Quantum bond vibrations in an acyclic C₁₃H₁₅⁻ skeleton

In a Su–Schrieffer–Heeger model without Coulomb terms, 14 π electrons in all, each of spin ½, move on 13 carbon atoms, bonded along 1–2–3–4–5–6–7–8–9–10, 5–13, 6–12, 7–11. The one-electron matrix h has −t on each of the 12 bonds, and each t is the coordinate of its own untruncated oscillator, with the potential (t − 1)²/κ and the quantum ω. In units of an unstrained bond's hopping, κ = 1 and ω = 0.2. Enclose the ground energy E, counted from the free oscillators' zero-point energy.

Bounds are rounded outwards (lower ones down, upper ones up), and both terms of a bond's energy are rounded so as to lower it. The tables' gaps come from the printed numbers.

At t = 1, det(x + h) = x(x¹² − 12x¹⁰ + 52x⁸ − 101x⁶ + 88x⁴ − 30x² + 3). The occupied Hückel levels are −2.209, −1.773, −1.462, −1.108, −0.665, −0.411, 0, which before rounding give −15.255. A Lewis structure that doubles 1–2, 3–4, 5–13, 6–12, 7–11, 9–10, at t = 2, gives E ≤ −6·3 = −18.

At any geometry the electrons' energy is at least −tr|X| + μ, with X = h − μ, and tr|X| ≤ tr(A + XA⁻¹X)/2 for every matrix A > 0. That is quadratic in the t's, so H lies above a set of softened harmonic oscillators. For μ = 0 and a diagonal A, each atom adds −A/2. A bond gains −ct², with c the mean of 1/A on its two atoms, and its ground energy is −c/(1 − κc) + (ω/2)(√(1 − κc) − 1).
A = 2.4, as in McClelland's bound, gives E ≥ −13·1.2 − 12(0.7143 + 0.0237) = −24.456. Better, take A = 1.9 on the five atoms with one bond, 2.5 on the five atoms with two bonds and 2.9 on the three atoms with three bonds:
two bonds of type 1–2: c = 44/95, 1 − κc = 51/95, energy −0.8628 − 0.0268
three bonds of type 1–3: c = 240/551, 1 − κc = 311/551, energy −0.7718 − 0.0249
three bonds of type 2–2: c = 2/5, 1 − κc = 3/5, energy −0.6667 − 0.0226
two bonds of type 2–3: c = 54/145, 1 − κc = 91/145, energy −0.5935 − 0.0208
two bonds of type 3–3: c = 10/29, 1 − κc = 19/29, energy −0.5264 − 0.0191
So E ≥ −(5·1.9 + 5·2.5 + 3·2.9)/2 − 2·0.8896 − 3·0.7967 − 3·0.6893 − 2·0.6143 − 2·0.5455 = −23.9068.

From above, relaxing the bonds to t = 1 + κp, with p the bond order, moves the levels to −3.38, −2.89, −2.46, −1.96, −1.40, −1.02, 0, at an elastic cost of 5.551. From the unrounded levels, that determinant gives E ≤ −20.668, and mixing in states with one phonon and one electron–hole pair gives E ≤ −20.751 (30 ms). The unrounded levels' HOMO–LUMO gap goes from 0.411 to 1.022. The tables give upper minus lower bound relative to the upper bound's gain over Hückel, here 5.496. The choice A = |X|, with μ at the Fermi level, makes the inequality exact at one geometry. At the relaxed one its diagonal is 1.81, 2.28, 2.15, 2.12, 2.51, 2.48, 2.56, 1.85, 2.34, 1.63, 1.55, 1.74, 1.69. The first two rows are worked above, and the last bound is a separate certificate with a full matrix A.
A | E ≥ | gap
a number | −24.456 | 67%
by number of bonds | −23.9068 | 57%
|X| with every t ≈ 1.63 | no bound: the oscillators are unstable | undefined
|X| at the relaxed geometry | no bound: the oscillators are unstable | undefined
optimized (40 ms) | −21.177 | 7.8%

The optimized A leaves frequencies of 0.33, 0.40, 0.44, 0.50, 0.56, 0.60, 0.67, 0.71, 0.75, 0.76, 0.78, 0.80 times ω. Against the determinant it loses 0.509, 7.3% of that in the potential's minimum and 92.7% in zero-point energy, while the phonon admixture gains 0.083. Uncertified:
bonds | Hückel p | relaxed t | mean t in the lower bound
1–2 | 0.87 | 1.94 | 1.90
2–3 | 0.48 | 1.35 | 1.38
3–4 | 0.80 | 1.89 | 1.83
4–5 | 0.45 | 1.33 | 1.36
5–6 | 0.37 | 1.29 | 1.30
5–13 | 0.81 | 1.89 | 1.84
6–7 | 0.37 | 1.28 | 1.29
6–12 | 0.85 | 1.91 | 1.88
7–8 | 0.54 | 1.52 | 1.50
7–11 | 0.73 | 1.79 | 1.76
8–9 | 0.59 | 1.55 | 1.54
9–10 | 0.78 | 1.82 | 1.80

one change | range of relaxed t | E ≥, relaxed A | E ≥, optimized A | E ≤ | gap
ω = 0.03 | as above | unstable | −20.752 | −20.681 | 1.3%
ω = 0.3 | as above | unstable | −21.407 | −20.788 | 11%
ω = 0.5 | as above | unstable | −21.842 | −20.854 | 18%
ω = 1 | as above | unstable | −22.836 | −20.990 | 32%
κ = 0.1 | 1.04 to 1.09 | −15.858 | −15.857 | −15.795 | 11%
κ = 0.2 | 1.07 to 1.18 | −16.458 | −16.453 | −16.337 | 11%
κ = 0.3 | 1.10 to 1.27 | −17.055 | −17.047 | −16.882 | 10%
κ = 1.2 | 1.32 to 2.13 | unstable | −22.360 | −21.874 | 7.3%
κ = 1.5 | 1.38 to 2.43 | unstable | −24.144 | −23.571 | 6.9%